Is there a gap in a qutrit chain with the moves 01 ↔ 02 ↔ 12, 10 ↔ 20 and 21 ↔ 22?

Each site of an infinite chain has the states |0⟩, |1⟩, |2⟩, and H = Σhᵢ, where hᵢ acts on 2 consecutive sites as P₁ + P₂ + P₃ + P₄, with orthogonal projectors on
P₁: |01⟩ − 3|02⟩ − |12⟩
P₂: 2|10⟩ − 3|20⟩
P₃: 3|21⟩ + |22⟩
P₄: |11⟩
Bound Δ, the infimum of the positive spectrum over all finite defects and domain walls between zero-energy states.

All bounds are rounded outwards (lower ones down, upper ones up). The percentage width comes from the printed bounds, as does the percentage after “at least”, which is rounded down.

Up to period 3, the repeating pattern on which no term acts is 0.

Upper bounds. H maps a finite defect in such patterns only to other shapes and positions of it, and any positive level among these is at least Δ. A search of hundreds of defects for low levels gave this example:
- …000 1 000… reaches more than 1000 shapes. Keeping 3, 10, 40, 200, 1000 of them, always adding the narrowest neighbour (widths up to 2, 3, 4, 6, 7), and minimizing ⟨H²⟩/⟨H⟩, which ignores zero modes, gives Δ ≤ 0.0476, 0.0308303, 0.0308281, 0.0308281, 0.0308281.

On 3 sites, h₁+h₂ splits the strings on which it acts into connected classes:
001 002 011 012 021 022 121 122: [[10,−30,0,−10,0,0,0,0], [−30,90,0,30,0,0,0,0], [0,0,120,0,−30,0,−10,0], [−10,30,0,20,0,−30,0,−10], [0,0,−30,0,189,33,30,0], [0,0,0,−30,33,101,0,30], [0,0,−10,0,30,0,109,33], [0,0,0,−10,0,30,33,21]]/110, characteristic polynomial x²(x − 1)²(1331x⁴ − 5324x³ + 6644x² − 2640x + 10), eigenvalues 0 (×2), 0.00382, 0.874, 1 (×2), 1.13, …
010 020 110 120: [[57,−105,0,−13], [−105,216,0,39], [0,0,187,−66], [−13,39,−66,112]]/143, characteristic polynomial 1859x⁴ − 7436x³ + 8892x² − 2912x + 81, eigenvalues 0.0306, 0.474, 1.53, 1.97
100 200: [[4,−6], [−6,9]]/13, eigenvalues 0, 1
the 9 strings connected to 101: eigenvalues 0, 0.00743, 0.699, 0.924, 1, …
111: 2
210 220: [[157,−21], [−21,103]]/130, characteristic polynomial 130x² − 260x + 121, eigenvalues 0.737, 1.26

Lower bounds. Let εₘ be the least nonzero level of m consecutive terms with open ends. Terms more than 1 apart commute, so their products are ≥ 0, and ‖h‖ ≤ 1. Squaring the block and adding its translates, as Knabe did, then gives Δ ≥ (mεₘ − 1)/(m − 1), which no length below makes positive. More flexibly, a semidefinite program makes Σᵢⱼhᵢhⱼ/(m − |i − j|) − γΣhᵢ/m + Y⊗1 − 1⊗Y ≥ 0 on the block, where Y acts on the excited states of m − 1 terms, within each class of strings that they connect. Over all translates Y cancels and only distant products are missing, so H² ≥ γH and Δ ≥ γ.
m | largest matrix | εₘ ≥ | in the class of | unknowns in Y | γ | seconds
2 | 9 | 0.00382 | 001 | 4 | fails (≈ −0.82) | 0.03
3 | 27 | 0.00357 | 0001 | 72 | 0.0200 | 0.09
4 | 81 | 0.00358 | 00001 | 782 | 0.0308276 | 0.6
5 | 243 | 0.00358 | 000001 | – | not run | 0.2

What mattered at m = 4. Each version of that inequality is limited by a worst block state (uncertified), whose products at distance 0, 1, … add up to about the best γ, in units of its energy. With Y = 0 it has ≈0, <1, 50, 50% of its energy on successive terms, whereas Y forces equal shares.
version | % of its energy in the leading parts of h | products by distance | γ
Y = 0 | P₁: 50, P₃: 46, P₄: 4 | 1.000, −1.330, 0.003, ≈0 | none
no products beyond distance 1 | P₃: 36, P₄: 22, P₂: 21, P₁: 21 | 1.000, −1.003 | none
full | P₂: 50, P₁: 48, P₄: 2, the rest: <1 | 1.0000, −0.9713, 0.0021, ≈0 | 0.0308276

So 0.0308276 ≤ Δ ≤ 0.0308281, a width of 0.0016% of the upper bound. The level ε₅ ≤ 0.00359, with ≈0, <1, 15, 51, 34% of its energy on successive terms, lies at least 88% below Δ: the ends put it inside the bulk gap.